Is the ground state in a magnetic field rotationally symmetric?

A particle in the plane has H = −∇² − BL + B²r²/4 + v, with L its angular momentum, B = 4 and v = r² − 16r. Let E(m) be its lowest energy with L = m. Without a field the ground state has m = 0. Prove or refute that it still has.

Bounds are rounded outwards (lower ones down, upper ones up). Differences and percentages come from the rounded numbers as printed.

For ψ = rᵐe^(imθ)f(r) with m ≥ 0, f is a radial function in 2m + 2 dimensions with V = v + B²r²/4 − mB, and E(−m) = E(m) + 2mB.

For m = 5, V = 5r² − 16r − 20. The state f = e^(−a²r²/2) has ⟨rⁿ⁺²⟩/⟨rⁿ⟩ = (n + 12)/(2a²) and ⟨r⟩ = 693√π/(512a), and kinetic energy 6a². So ⟨H⟩ = 6a² + 30/a² − 693√π/(32a) − 20, which has a minimum near a = 1.10, and a = 9/8 gives E(5) ≤ 243/32 + 640/27 − 77√π/4 − 20 < −22.82.

For m = 0, V = 5r² − 16r. For real W(r), integrating ‖ψ′ + Wψ‖² by parts gives H = A†A + U, with A = d/dr + W and U = V + div W − W², where div W = W′ + W/r (it is enough to treat ψ that vanish near r = 0). As A†A ≥ 0, E(0) ≥ inf U, and a number lies under U if the difference can be written with no negative term. With W = ar, U = (5 − a²)r² − 16r + 2a, and inf U is largest near a = 0.369. For W = r/2,
  div W = 1 and W² = r²/4
  U = 19r²/4 − 16r + 1
  U + 25/2 = 19r²/4 − 16r + 27/2 = (19/4)(r − 32/19)² + 1/38 ≥ 0
so E(0) ≥ −25/2 = −12.5.

So the claim is false. Uncertified, the levels for m = 0 to 5 are −10.713, −14.152, −16.881, −19.170, −21.157 and −22.922. The proved E(0) − E(5) ≥ −12.5 + 22.82 = 10.32 is 85% of the numerical difference.